The occupation of 5a″ in 1,2-dioxetanone from energy bounds alone

1,2-Dioxetanone, C₂H₂O₃, has the SMILES O=C1COO1, whose order numbers its heavy atoms. The conformer taken has these (x, y, z) in Å and their images under x → −x: O1 (0, 0.10, −2.00), C2 (0, 0.28, −0.83), C3 (0, −0.49, 0.48), O4 (0, 0.78, 1.16), O5 (0, 1.48, −0.16), H on C3 (−0.90, −1.08, 0.68). Ĥ is the Coulomb Hamiltonian of 28 electrons (10 more are frozen) in 15 orbitals: 6a′² 7a′² 8a′² 9a′² 10a′² 1a″² 11a′² 12a′² 2a″² 13a′² 14a′² 3a″² 15a′² 4a″² of Hartree–Fock (RHF) in cc-pVDZ, and the lowest of the 8 virtual combinations closest to the STO-3G space. Its rounded integrals define a finite-basis problem, not the continuum one. Energies are in mEh, with totals counted from E(RHF) = −301.376 Eh. The Fock levels are 6a′ −1559 (41% on O5), 7a′ −1442 (60% on O1), 8a′ −1271 (40% on O4), 9a′ −1026 (35% on C3), 10a′ −803 (35% on O5), 1a″ −743, 11a′ −734 (26% on C2), 12a′ −719 (68% on O1), 2a″ −611 (33% on O5), 13a′ −609 (48% on O4), 14a′ −573 (34% on O4), 3a″ −569, 15a′ −481 (58% on O1), 4a″ −473 (38% on O4) and 5a″ 220 (59% on C2). Percentages are uncertified weights of orbitals on atoms and, below, of vectors in excitations i → a of the RHF determinant (only the largest are listed).

ψ is the lowest of 70 ¹A′ states (in Cs), and A is the occupation of 5a″, the number of electrons in that orbital. Operators are projected on these states. Enclose ⟨A⟩ in ψ from the concavity of the lowest energy of Ĥ + λA, using a sharp floor under the second level and these trial states, found anew at each λ in fixed orbitals: Ritz vectors in the Hartree–Fock determinant's Krylov spaces. Bounds are rounded outwards. Widths are taken from the printed bounds; other table entries, intermediate steps and diagnostics use unrounded values.

As exceptions, the worked example's bounds on ⟨A⟩, its δ, each λ* and ratios quoted in the text come from the printed numbers. The Ritz bound U is rounded up, and Temple's L down.

The RHF value is 0. A's spectrum lies between A₋ = 0 and A₊ = 2. With ψ as a trial state, the lowest ¹A′ level of Ĥ + λA obeys E₀(λ) ≤ E₀(0) + λ⟨A⟩. So ⟨A⟩ is enclosed by a Ritz bound U ≥ E₀(0) and Temple's L = E − σ²/(β − E) ≤ E₀(±λ), where E and σ are a trial state's mean energy and spread. β is the second level (at λ = 0, 89% 4a″ → 5a″) rounded down, and is proved by an untimed Cholesky factorization after lifting the lowest state. λ is in mEh.

Krylov 4 (4 functions) has U = −23.277. At λ = 100, L = −19.6183 − 12.923²/(523 + 19.6183) ≈ −19.927, so ⟨A⟩ ≥ (−19.927 + 23.277)/100 ≈ 0.033. At λ = −50, L = −25.6991 − 20.096²/(365 + 25.6991) ≈ −26.733, so ⟨A⟩ ≤ (−23.277 + 26.733)/50 ≈ 0.070.
λ | E | σ | β | L | ⟨A⟩
−200 | −37.599 | 36.3 | 203 | −43.073 | ≤ 0.099
−100 | −28.707 | 24.0 | 311 | −30.400 | ≤ 0.072
−50 | −25.699 | 20.1 | 365 | −26.733 | ≤ 0.070
−20 | −24.188 | 18.2 | 397 | −24.976 | ≤ 0.085
−10 | −23.724 | 17.7 | 407 | −24.448 | ≤ 0.118
0 | −23.278 | 17.1 | 418 | −23.943 | –
20 | −22.437 | 16.1 | 439 | −23.000 | ≥ 0.013
50 | −21.286 | 14.8 | 470 | −21.732 | ≥ 0.030
100 | −19.618 | 12.9 | 523 | −19.927 | ≥ 0.033
200 | −16.979 | 10.2 | 627 | −17.140 | ≥ 0.030
500 | −12.154 | 5.84 | 936 | −12.190 | ≥ 0.022

Summed over excited states, the uncertified curvature −E₀″(0) is χ = 2×0.0654²/442 (89% 4a″ → 5a″) + 2×0.103²/543 (57% 3a″ → 5a″) + 2×0.184²/1056 (29% 2a″ 3a″ → 5a″²) + 2×0.128²/1118 (34% 1a″ 3a″ → 5a″²) + … ≈ 0.000188. If the uncertainty δ = U − L(0) = 0.666 and χ stayed constant, ±λ would give a width of 2δ/λ + χλ, which is least, 0.032, at λ* = √(1.332/0.000188) ≈ 84. Of the actual 0.037, rounding aside, about 42% comes from the errors of L, 37% from curvature and the rest from the error of U. Upper bounds E cannot replace L: doing so at λ = ±10 would claim [0.0429, 0.0446], and miss the true 0.0456.

For each trial space, trying round λ in a range set by λ*, the excitation gap and A's spread, and with the width in units of 0.0456, the distance from RHF's 0 to the uncertified true 0.0456:
trial | dimension | ms each | δ | λ* | best λ tried | lower | upper | width
RHF | 1 | <0.1 | 64 | 830 | 2000, −200 | A₋ | 0.67 | 15
Krylov 2 | 2 | 0.3 | 12 | 360 | 500, −100 | 0.01 | 0.26 | 5.5
Krylov 4 | 4 | 0.5 | 0.67 | 84 | 100, −50 | 0.033 | 0.070 | 0.81
Krylov 6 | 6 | 0.7 | 0.023 | 16 | ±20 | 0.0428 | 0.0490 | 0.14
Krylov 8 | 8 | 1 | 0.0016 | 4.1 | ±5 | 0.0448 | 0.0465 | 0.037

From Krylov 4 to Krylov 8, δ shrinks 420-fold and the width 22-fold. The largest changes of occupation from RHF are 1a″ −0.004, 2a″ −0.007, 3a″ −0.021, 4a″ −0.012 and 5a″ +0.046 (uncertified).

Varying O1–C2 (moving its two sides rigidly), with new orbitals but λ kept near its best value above, Krylov 8 gives:
O1–C2 | RHF value | β − U | δ | λ | lower | upper
1.18 Å | 0 | 442 | 0.0016 | ±5 | 0.0448 | 0.0465
1.40 Å | 0 | 331 | 0.0099 | ±10 | 0.0611 | 0.0667
1.60 Å | 0 | 251 | 0.028 | ±20 | 0.0359 | 0.0435
1.90 Å | 0 | 308 | 0.0027 | ±5 | 0.0245 | 0.0262

So ⟨A⟩ is higher at 1.40 Å than at any other value shown.